Delsarte–Yudin and Cohn–Woo three-point bounds for 33 particles on the sphere S⁹ with the Riesz repulsion 1/r⁸

N = 33 classical particles lie on the unit sphere in ℝ¹⁰, and r is the chord between two. The energy E sums 1/r⁸ over all 528 pairs, and E₀ is its minimum.

Bounds are rounded outwards (lower ones down, upper ones up). The percentages that pairs and triples leave or close come from the printed bounds, and shares of the slack are rounded so that they add up.

With t = x·y = 1 − r²/2, a pair has f(t) = 1/(2 − 2t)⁴. The zonal polynomials of S⁹ are P₁ = t, P₂ = (10t² − 1)/9, P₃ = (4t³ − t)/3, P₄ = (56t⁴ − 24t² + 1)/33, … By the addition theorem, each structure factor S_k = 1 + (2/33) Σ_pairs P_k(t) is a sum of squares. For h = Σ c_k P_k,
E = 544.5 c₀ − 16.5 h(1) + Σ_pairs (f − h) + 16.5 Σ_(k≥1) c_k S_k,
so E₀ ≥ 544.5 c₀ − 16.5 h(1) if h ≤ f and c₁, c₂, … ≥ 0.

Where should h touch f? The uniform moments are ⟨t^j⟩ = 0, 1/10, 0, 1/40, … If S₁ to S_m vanished, a particle's 32 partners would have Σ t^j = 33⟨t^j⟩ − 1 = −1, 23/10, −1, −7/40, … up to j = m. Rule m, the Gauss or Radau quadrature for these sums, puts w partners at each root t of a polynomial. As f's derivatives are nonnegative, its Hermite interpolant there is an h ≤ f. Each has c_k ≥ 0, and proves E₀ ≥ 16.5 Σ w f. The last column is the rule's own 1 + Σ w P_(m+1)(t), which no real configuration can make negative. All entries are calculated from the unrounded t and w.
m | polynomial | t (w) | f(t) | lower bound | S_(m+1)
1 | 32t + 1 | −1/32 (32) | 0.05526 | 29.1 | −2.5
2 | (t + 1)(310t − 13) | −1 (2.25), 0.042 (29.75) | 0.003906, 0.07418 | 36.56 | −1.7
3 | 220t² + 90t − 13 | −0.522 (7.27), 0.113 (24.73) | 0.01164, 0.1010 | 42.62 | 1.2
At m = 4, the rule has a root outside (−1, 1). Rule 3 has S₅ = 1.6, S₆ = 0.79, S₇ = 0.76, S₈ = 1.1, S₉ = 1.1, and nothing negative up to k = 16, so by duality those degrees add nothing.

For an explicit h of degree 3, round the nodes to −0.5, −0.5, 0.1, 0.1 (doubled where h is tangent). Calculated unrounded and shown to 5 decimals, f's divided differences are
order 0: 0.01235, 0.01235, 0.09526, 0.09526
order 1: 0.03292, 0.13819, 0.42338
order 2: 0.17545, 0.47531
order 3: 0.49977
h = 0.01235 + 0.03292(t + 0.5) + 0.17545(t + 0.5)² + 0.49977(t + 0.5)²(t − 0.1)
= 0.06017 + 0.28334t + 0.62524t² + 0.49977t³
= 0.1227 + 0.40828 P₁ + 0.56272 P₂ + 0.37483 P₃.
Here f − h = (t + 0.5)²(t − 0.1)² f⁽⁴⁾(ξ)/24 ≥ 0, h(1) = 1.46853 and E₀ ≥ 42.5.

Could real particles follow rule 3? Call its shells A, B. The polynomials ℓ_a = Σ ℓ_ak P_k that are 1 on shell a and 0 on the others are 0.1781 − 1.5738 P₁, 0.8219 + 1.5738 P₁. Sums of their products would be uniform averages, so a pair in shell c, at t, would carry 33 Σ ℓ_ak ℓ_bk P_k(t)/n_k − ℓ_a(1)δ_bc − ℓ_b(1)δ_ac triangles with the other sides a and b, where n_k = 1, 10 counts harmonics. The table uses the unrounded t and ℓ.
ab on c | Gram determinant | count
AA on A | −0.103 | −0.431
AB on A | 0.503 | 6.703
BB on A | 0.688 | 18.025
AA on B | 0.503 | 1.971
AB on B | 0.688 | 5.301
BB on B | 0.964 | 18.427
The count is negative for AA on A. About one particle, each of its B partners would see others at azimuthal cosines −0.542 (×5.301), 0.102 (×18.427), so (from the unrounded values) their structure factors on S⁸ would start 0, 0, 0.24, 1.27, 1.55, 0.76.

For three distinct particles x, y, z let u = x·y, v = x·z, p = y·z − uv and q = (1 − u²)(1 − v²). The zonal polynomials of the azimuths about x become Q₀ = 1, Q₁ = p, Q₂ = (9p² − q)/8, Q₃ = (11p³ − 3pq)/8, Q₄ = (143p⁴ − 66p²q + 3q²)/80, Q₅ = (39p⁵ − 26p³q + 3pq²)/16, … Averaged over triples, M_k[i, j] = 31⟨u^i v^j Q_k⟩ + ⟨u^(i+j) (1 − u²)^k⟩ is positive semidefinite, by the same addition theorem, and the Gram determinant requires q ≥ p². A semidefinite program adds this up to total degree D, and interval arithmetic verifies its bound.
D | moments | nearest shells t (w) with w > 0.06, uncertified | lower bound | seconds
6 | 22 | −1 (0.1), −0.52 (7.1), −0.05 (1.4), 0.12 (23.4) | 42.84 | 0.09
8 | 40 | −0.55 (3.4), −0.43 (4.7), 0.12 (23.5), 0.28 (0.4) | 43.706 | 0.3
10 | 66 | −0.48 (8.3), 0.13 (23.7) | 43.724 | 2.4
12 | 101 | −0.48 (8.3), 0.13 (23.7) | no gain | 1.8
14 | 146 | −0.48 (8.3), 0.13 (23.7) | no gain | 6.2

The best of 1000 numerical descents has, numerically, 6 kinds of site (8 + 8 + 8 + 4 + 4 + 1), with t from −0.603 to 0.228. Its verified energy gives 43.724 ≤ E₀ ≤ 44.406. Pairs alone leave 4.0% of the upper bound. Triples close 12.3% of that at D = 6, 60.8% at D = 8, 61.8% at D = 10, 61.8% at D = 12 and 61.8% at D = 14, leaving 1.5%.

At D = 8 the gain over pairs (uncertified) falls to 39% without M₀, 26% without M₁ and 75% without M₂. It stays above 95% without any one of q ≥ p², M₃ and M₄. At D = 10, S₁ to S₅ are 0, 0, 0.16, 1.1, 1.6 in the relaxed optimum (where 0 means under 10⁻⁴) and 8.8×10⁻⁵, 0.0042, 0.16, 1.1, 1.5 in the trial. On the trial, the certificate's slack comes from penalized triangles (71%), pairs off the contacts (16%), M₂ (6%), M₁ (6%) and smaller terms (1%). No pair's slack can exceed the gap, so interval bounds on it show that a ground state has every r ≥ 0.81.